A ladder of bounds on the lowest ¹A′, ³A′ and ³A″ levels of BLiH⁷⁺ (isosceles triangle with apex angle 120°, R = 0.8 bohr)

Two electrons move in the continuum around fixed nuclei: B and H are each a distance R from Li, at an angle of 120°, where R = 0.8. In atomic units Ĥ = h₁ + h₂ + 1/r₁₂, with h = −∇²/2 − 5/r_B − 3/r_Li − 1/r_H. Energies omit the nuclear repulsion, 3/0.8 + 15/0.8 + 5/1.386 ≈ 26.108. The point group is Cs, with B at (0.41, 0, 0), Li at (−0.38, −0.15, 0) and H at (−0.90, 0.45, 0). In each of the sectors ¹A′ (totally symmetric), ³A′ and ³A″ (transforming like z), the levels are E₀ ≤ E₁ ≤ …, with each multiplet counted once. Enclose E₀.

Bounds are rounded outwards (lower ones and ρ down, upper ones up). Percentage gaps come from the printed numbers.

The simplest bound unites the centres. With the hydrogen-like g_A = −∇²/2 − 9/r_A, h = (5/9)g_B + (1/3)g_Li + (1/9)g_H, so dropping the repulsion and filling each g's shells gives at least −81 for singlets (1s²) and −50.625 for triplets (1s 2s). The states of h below −3.36 are counted by the eigenvalues above 1 of its Birman–Schwinger kernel. Expanding that in 1518 Sturmians, with a bound on the rest, shows that eigenvalue number 14 is at most 0.956, so there are only 13: 9×a′ + 4×a″. Gaussian orbitals |i⟩ approximate those, and 5×a′ + 2×a″ more allow for correlation. Bounds on their residuals prove h ≥ Σ eᵢ|i⟩⟨i| − 3.36(1 − P), where P projects on all 20. These are the main ones used below, with their radius about the centre of charge, their mean inverse distance from each kind of centre (which shows where they sit) and their e:

orbital | √⟨r²⟩ | ⟨1/r_B⟩ | ⟨1/r_Li⟩ | ⟨1/r_H⟩ | e
1a′ | 0.506 | 4.85 | 1.39 | 0.75 | −17.125
2a′ | 0.620 | 1.61 | 3.25 | 1.23 | −11.135
3a′ | 0.894 | 1.35 | 1.25 | 1.02 | −7.108
1a″ | 0.889 | 1.41 | 1.21 | 0.79 | −6.965
4a′ | 1.2 | 1.31 | 0.92 | 0.72 | −5.954
5a′ | 1.2 | 1.19 | 1.16 | 1.39 | −5.308
2a″ | 1.3 | 0.96 | 0.99 | 0.84 | −4.456
3a″ | 1.5 | 0.80 | 0.79 | 0.67 | −3.907
4a″ | 1.9 | 0.72 | 0.67 | 0.52 | −3.510

¹A′ has 14·15/2 (a′⊗a′) + 6·7/2 (a″⊗a″) = 126 configurations. ³A′ has 14·13/2 (a′⊗a′) + 6·5/2 (a″⊗a″) = 106 configurations. ³A″ has 14·6 (a′⊗a″) = 84 configurations. Without repulsion a configuration has its bare energy, the sum of its e. A state with an electron outside P is only known to lie above −17.125 − 3.36 = −20.485, a ceiling on every bound from these orbitals. Bazley's projection restores part of the repulsion: by Cauchy–Schwarz, 1/r₁₂ is at least the operator that is (Q r₁₂ Q)⁻¹ on a set Q of configurations and 0 elsewhere, so that replacement lowers every level.

Alone in Q, a configuration is lifted by 1/⟨r₁₂⟩, which is less than its true ⟨1/r₁₂⟩, while the others stay at their bare energies. The lowest few are:

sector | configuration | bare | ⟨r₁₂⟩ | bare + 1/⟨r₁₂⟩ | ⟨1/r₁₂⟩
¹A′ | (1a′)² | −17.125 − 17.125 = −34.250 | 0.4567 | −32.06 | 3.02
¹A′ | 1a′ 2a′ | −17.125 − 11.135 = −28.260 | 0.8051 | −27.02 | 1.68
¹A′ | 1a′ 3a′ | −17.125 − 7.108 = −24.233 | 0.9079 | −23.13 | 1.43
¹A′ | 1a′ 4a′ | −17.125 − 5.954 = −23.079 | 1.089 | −22.16 | 1.28
³A′ | 1a′ 2a′ | −17.125 − 11.135 = −28.260 | 0.9067 | −27.16 | 1.25
³A′ | 1a′ 3a′ | −17.125 − 7.108 = −24.233 | 0.9711 | −23.20 | 1.22
³A′ | 1a′ 4a′ | −17.125 − 5.954 = −23.079 | 1.120 | −22.19 | 1.07
³A′ | 1a′ 5a′ | −17.125 − 5.308 = −22.433 | 1.296 | −21.66 | 0.958
³A″ | 1a′ 1a″ | −17.125 − 6.965 = −24.090 | 0.9396 | −23.03 | 1.26
³A″ | 1a′ 2a″ | −17.125 − 4.456 = −21.581 | 1.328 | −20.83 | 0.911
³A″ | 1a′ 3a″ | −17.125 − 3.907 = −21.032 | 1.455 | −20.34 | 0.795
³A″ | 1a′ 4a″ | −17.125 − 3.510 = −20.635 | 1.804 | −20.08 | 0.689

With Q made of all configurations of the lowest orbitals (17 s in all), each sector's first two levels are bounded as follows:

orbitals | size of Q in ¹A′ | E₀ ≥ | E₁ ≥ | size of Q in ³A′ | E₀ ≥ | E₁ ≥ | size of Q in ³A″ | E₀ ≥ | E₁ ≥
1 | 1 | −32.061 | −28.260 | 0 | −28.260 | −24.233 | 0 | −24.090 | −21.581
2 | 3 | −31.989 | −26.931 | 1 | −27.158 | −24.233 | 0 | −24.090 | −21.581
3 | 6 | −31.985 | −26.929 | 3 | −27.157 | −23.202 | 0 | −24.090 | −21.581
4 | 7 | −31.980 | −26.928 | 3 | −27.157 | −23.202 | 3 | −23.025 | −21.581
6 | 16 | −31.920 | −26.872 | 10 | −27.121 | −23.189 | 5 | −23.016 | −21.581
9 | 31 | −31.911 | −26.860 | 22 | −27.112 | −23.173 | 14 | −22.999 | −21.032
13 | 55 | −31.908 | −26.858 | 42 | −27.112 | −23.146 | 36 | −22.970 | −20.805
16 | 88 | −31.780 | −26.775 | 72 | −27.069 | −23.132 | 48 | −22.964 | −20.803
20 | 126 | −31.678 | −26.728 | 106 | −27.053 | −23.090 | 84 | −22.907 | −20.737

For a normalized ψ of K symmetrized correlated Gaussians, λ = ⟨Ĥ⟩ is an upper bound and r = (Ĥ − λ)ψ is the residual. If λ < ρ ≤ E₁, then (Ĥ − E₀)(Ĥ − ρ) ≥ 0, which gives Temple's E₀ ≥ λ − ‖r‖²/(ρ − λ). Even with half its kinetic energy, h is certified to stay above −32. So with T the electrons' kinetic energy and any s > 0, Ĥ + c ≥ (T + s)/2 for c = 64 + s/2. Dividing the product by Ĥ + c discounts the residual's short wavelengths, and gives the weighted bound E₀ ≥ λ − μ(ρ + c)/(ρ − λ) for a certified μ ≥ 2⟨r|(T + s)⁻¹|r⟩. Both norms are rounded up far enough to cover the rounding of λ.

¹A′ has ρ = −26.728, s = 20 and c = 74:

K | λ | ‖r‖² | μ | Temple's bound | weighted bound | seconds
4 | −31.113 | 199 | 0.482 | −76.5 | −36.310 | 0.2
8 | −31.341 | 108 | 0.136 | −54.8 | −32.735 | 0.5
16 | −31.400 | 65.0 | 0.0277 | −45.4 | −31.681 | 1.1
32 | −31.4114 | 29.2 | 0.00351 | −37.65 | −31.4469 | 2.4
64 | −31.41285 | 10.6 | 0.000432 | −33.68 | −31.41721 | 5.9
128 | −31.413006 | 4.52 | 3.57×10⁻⁵ | −32.378 | −31.413367 | 16
256 | −31.4130178 | 2.53 | 5.03×10⁻⁶ | −31.954 | −31.4130686 | 55

In the last row ρ − λ = 4.6850178, so the weighted bound subtracts 5.03×10⁻⁶·47.272/4.6850178 ≤ 0.0000508.

³A′ has ρ = −23.09, s = 20 and c = 74:

K | λ | ‖r‖² | μ | Temple's bound | weighted bound | seconds
4 | −26.728 | 160 | 0.452 | −70.8 | −33.054 | 0.2
8 | −26.936 | 105 | 0.153 | −54.3 | −28.962 | 0.4
16 | −27.005 | 63.5 | 0.0460 | −43.3 | −27.604 | 1
32 | −27.027 | 29.7 | 0.00783 | −34.58 | −27.129 | 2.2
64 | −27.0302 | 11.7 | 0.000831 | −30.00 | −27.0410 | 5.8
128 | −27.03058 | 4.08 | 9.33×10⁻⁵ | −28.07 | −27.03179 | 16
256 | −27.030618 | 2.27 | 1.57×10⁻⁵ | −27.607 | −27.030821 | 53

In the last row ρ − λ = 3.940618, so the weighted bound subtracts 1.57×10⁻⁵·50.91/3.940618 ≤ 0.000203.

³A″ has ρ = −20.737, s = 20 and c = 74:

K | λ | ‖r‖² | μ | Temple's bound | weighted bound | seconds
4 | −22.646 | 123 | 0.289 | −87.1 | −30.710 | 0.4
8 | −22.816 | 77.5 | 0.101 | −60.1 | −25.404 | 0.7
16 | −22.863 | 42.6 | 0.0238 | −43.0 | −23.460 | 1.6
32 | −22.874 | 20.4 | 0.00405 | −32.43 | −22.975 | 3.7
64 | −22.8764 | 9.87 | 0.000806 | −27.49 | −22.8965 | 8.9
128 | −22.87677 | 4.41 | 0.000176 | −24.94 | −22.88116 | 25
256 | −22.87683 | 3.38 | 4.74×10⁻⁵ | −24.46 | −22.87801 | 85

In the last row ρ − λ = 2.13983, so the weighted bound subtracts 4.74×10⁻⁵·53.263/2.13983 ≤ 0.00118.

Here are the lower bounds together. In brackets is each one's gap to the best upper bound, relative to the ionization energy (the ion's ground energy, from a separate trial function, less this level's upper bound: −17.124 + 31.413 = 14.289 for ¹A′, −17.124 + 27.030 = 9.906 for ³A′, −17.124 + 22.876 = 5.752 for ³A″).

method | ¹A′ | ³A′ | ³A″
united centres | −81 (347%) | −50.625 (238%) | −50.625 (482%)
bare | −34.250 (20%) | −28.260 (12%) | −24.090 (21%)
Bazley, one configuration | −32.061 (4.5%) | −27.158 (1.3%) | −23.026 (2.6%)
Bazley, 20 orbitals | −31.678 (1.9%) | −27.053 (0.23%) | −22.907 (0.52%)
Temple | −31.954 (3.8%) | −27.607 (5.8%) | −24.46 (28%)
weighted | −31.4130686 (0.00036%) | −27.030821 (0.0020%) | −22.87801 (0.021%)
E₀ ∈ | [−31.4130686, −31.4130178] | [−27.030821, −27.030618] | [−22.87801, −22.87683]

³A′ − ¹A′ is in [4.3821968, 4.3824506], and the first row whose bound on ³A′ proves that order is "bare". ³A″ − ¹A′ is in [8.5350078, 8.5362386], and the first row whose bound on ³A″ proves that order is "bare". Adding at least 26.108 for the centres puts ¹A′ above −5.306, at least 16.666 above separated ground-state B³⁺ + Li³⁺ + H⁺ (at most −(5 − 5/16)² ≤ −21.972, by a screened 1s² trial function). Adding at least 26.108 for the centres puts ³A′ above −0.923, at least 16.077 above separated ground-state B⁴⁺ + Li²⁺ + H⁺ (−25/2 − 9/2 = −17). The lowest triplet is ³A′, as the same methods give ³A″ ≥ −22.87801. The last trial functions have these means, which are not bounds (Σ runs over the electrons, and equivalent centres are averaged):

state | kinetic energy | r₁₂ | 1/r₁₂ | Σ1/r_B | Σ1/r_Li | Σ1/r_H
¹A′ | 20.984 | 0.517 | 2.650 | 8.945 | 2.928 | 1.541
³A′ | 19.521 | 0.934 | 1.206 | 6.396 | 4.591 | 2.004
³A″ | 15.708 | 1.02 | 1.162 | 6.095 | 2.572 | 1.553